Temple and Schur bounds for Fe₅ as a 5-site fragment of the triangular lattice

All 5 sites are Fe³⁺ (s = 5/2). H = Σ J Sᵢ·Sⱼ over 6 bonds (model values, cm⁻¹):
J = 50 on 3–4
J = 40 on 1–2, 1–3, 2–4, 3–5
J = 30 on 2–3
Bound E(S), the lowest energy of total spin S, and find the ground state's spin.

Bounds are rounded outwards (lower ones down, upper ones up), and the squared elements w and the terms of Schur's sum are rounded up. Errors and differences come from the printed numbers.

With S(…) summing spins, H is H₀ = 40 S(1,4)·S₂ + 40 S(1,2,4,5)·S₃ plus V = −10 S₂·S₃ + 10 S₃·S₄. If S(1,4), S(1,2,4) and S(1,2,4,5) have spins a, b and c, H₀ has Kambe's levels ε = −20 a(a+1) + 20 b(b+1) − 20 c(c+1) + 20 S(S+1) − 350. Piece by piece,
  −10 S₂·S₃ ≥ −10×(5/2)×(5/2) = −62.5
  10 S₃·S₄ ≥ −10×(5/2)×(5/2 + 1) = −87.5
So V ≥ −62.5 − 87.5 = −150.

By Weyl, a sector's nth level is at least its nth ε − 150; ρ is this bound for n = 2. Its first Kambe state has ⟨H⟩ = η ≥ E, where each bond of V adds J × projection factors × the dot product of the groups it joins. V's squared elements w to other states follow from 6j symbols, and only nonzero ones are listed. Temple gives E ≥ η − Σw/(ρ − η) if η < ρ. The Schur complement gives E ≥ L if L < ρ and Σ w/(ε − 150 − L) ≤ η − L.

S = 5/2, 111 multiplets: (a, b, c) = (5, 5/2, 5) at ε = −1200, (5, 7/2, 5) at −1060, (5, 5/2, 4) at −1000, (4, 5/2, 5) at −1000, …
  η = −1200 − 10×(−5/14)×(−15) + 10×(3/7)×(−15) = −9225/7, between −1317.858 and −1317.857, and ρ = −1210.
  To (5, 7/2, 5) at −1060: w = (−2×10 − 10)²×675/784 < 774.9
  To (5, 5/2, 4) at −1000: w = (−5×10 − 6×10)²×275/7056 < 471.6
  To (4, 5/2, 5) at −1000: w = 10²×275/196 < 140.4
  To (4, 3/2, 4) at −900: w = 10²×3025/1944 < 155.7
  To (5, 7/2, 4) at −860: w = (−2×10 − 10)²×25/2352 < 9.567
  To (4, 7/2, 5) at −860: w = 10²×25/2352 < 1.063
  To (4, 5/2, 4) at −800: w = 10²×3025/63504 < 4.764
  To (4, 7/2, 4) at −660: w = 10²×25/190512 < 0.01313
  Temple: E ≥ −1317.858 − 1558.00713/107.857 ≥ −1332.31.
  Schur: L = −1328.44 works, as 774.9/118.44 + 471.6/178.44 + 140.4/178.44 + 155.7/278.44 + 9.567/318.44 + 1.063/318.44 + 4.764/378.44 + 0.01313/518.44 ≤ 6.543 + 2.643 + 0.787 + 0.56 + 0.031 + 0.004 + 0.013 + 0.001 = 10.582 ≤ 10.582.

S = 7/2, 120 multiplets: (a, b, c) = (5, 7/2, 6) at ε = −1160, (5, 5/2, 5) at −1060, (5, 9/2, 6) at −980, (4, 7/2, 6) at −960, …
  η = −1160 − 10×(−11/108)×(−35/2) + 10×(37/108)×(−35/2) = −11140/9, between −1237.77778 and −1237.77777, and ρ = −1210.
  To (5, 5/2, 5) at −1060: w = (−2×10 − 10)²×975/704 < 1246.45
  To (5, 9/2, 6) at −980: w = (−2×10 − 10)²×15925/23328 < 614.391
  To (4, 7/2, 6) at −960: w = 10²×1225/729 < 168.039
  To (5, 7/2, 5) at −920: w = (−11×10 − 37×10)²×325/513216 < 145.904
  To (4, 5/2, 5) at −860: w = 10²×325/192 < 169.271
  To (4, 9/2, 6) at −780: w = 10²×175/23328 < 0.750172
  To (5, 9/2, 5) at −740: w = (−2×10 − 10)²×3185/513216 < 5.58537
  To (4, 7/2, 5) at −720: w = 10²×325/8019 < 4.05288
  To (4, 9/2, 5) at −540: w = 10²×35/513216 < 0.00681975
  Temple: E ≥ −1237.77778 − 2354.45024175/27.77777 ≥ −1322.54, worse than Weyl's −1310.
  Schur: L = −1266.74 works, as 1246.45/56.74 + 614.391/136.74 + 168.039/156.74 + 145.904/196.74 + 169.271/256.74 + 0.750172/336.74 + 5.58537/376.74 + 4.05288/396.74 + 0.00681975/576.74 ≤ 21.96775 + 4.49314 + 1.07209 + 0.74161 + 0.65931 + 0.00223 + 0.01483 + 0.01022 + 0.00002 = 28.9612 ≤ 28.96222.

S = 3/2, 84 multiplets: (a, b, c) = (5, 5/2, 4) at ε = −1100, (4, 3/2, 4) at −1000, (5, 7/2, 4) at −960, (5, 5/2, 3) at −940, …
  η = −1100 − 10×(−5/14)×(−25/2) + 10×(3/7)×(−25/2) = −16775/14, between −1198.2143 and −1198.2142, and ρ = −1150.
  To (4, 3/2, 4) at −1000: w = 10²×6875/3456 < 198.93
  To (5, 7/2, 4) at −960: w = (−2×10 − 10)²×20625/12544 < 1479.8
  To (5, 5/2, 3) at −940: w = (−5×10 − 6×10)²×75/1372 < 661.45
  To (4, 5/2, 4) at −900: w = 10²×6875/7056 < 97.435
  To (4, 3/2, 3) at −840: w = 10²×825/896 < 92.076
  To (5, 7/2, 3) at −800: w = (−2×10 − 10)²×2025/87808 < 20.756
  To (4, 7/2, 4) at −760: w = 10²×6875/338688 < 2.0299
  To (4, 5/2, 3) at −740: w = 10²×275/4116 < 6.6813
  To (4, 7/2, 3) at −600: w = 10²×25/87808 < 0.028472
  Temple: E ≥ −1198.2143 − 2559.186672/48.2142 ≥ −1251.30, worse than Weyl's −1250.
  Schur: L = −1220.56 works, as 198.93/70.56 + 1479.8/110.56 + 661.45/130.56 + 97.435/170.56 + 92.076/230.56 + 20.756/270.56 + 2.0299/310.56 + 6.6813/330.56 + 0.028472/470.56 ≤ 2.8194 + 13.3846 + 5.0663 + 0.5713 + 0.3994 + 0.0768 + 0.0066 + 0.0203 + 0.0001 = 22.3448 ≤ 22.3457.

Diagonalization certifies −1324.1069 ≤ E(5/2) ≤ −1324.1068. Errors from that upper end, relative to η − E ≈ −1317.857 + 1324.1068 = 6.2498, with Schur and Ritz keeping the lowest Kambe states exactly:
  Weyl: ≥ −1350 (414%)
  Temple: ≥ −1332.31 (131%)
  1 state: ≥ −1328.44 (69%), ≤ −1317.857 (100%)
  2 states: ≥ −1325.01 (14%), ≤ −1321.90 (35%)
  4 states: ≥ −1324.29 (2.9%), ≤ −1323.53 (9.2%)
  5 states: ≥ −1324.24 (2.1%), ≤ −1323.83 (4.4%)
  10 states: ≥ −1324.130 (0.37%), ≤ −1324.038 (1.1%)
  17 states: ≥ −1324.1093 (0.040%), ≤ −1324.0996 (0.12%)
Second-order perturbation theory, −1317.857 − 774.9/140 − 471.6/200 − 140.4/200 − 155.7/300 − 9.567/340 − 1.063/340 − 4.764/400 − 0.01313/540 ≈ −1327.01, is too low by 46% of η − E.

For other spins Weyl gives E(9/2) ≥ −1230 from (5, 9/2, 7), E(1/2) ≥ −1150 from (5, 5/2, 3), E(11/2) ≥ −1110 from (5, 11/2, 8), and no less for the rest. So S = 5/2 is lowest, by between −1266.74 + 1324.1068 = 57.3668 and −1237.77777 + 1324.1069 = 86.32913 cm⁻¹.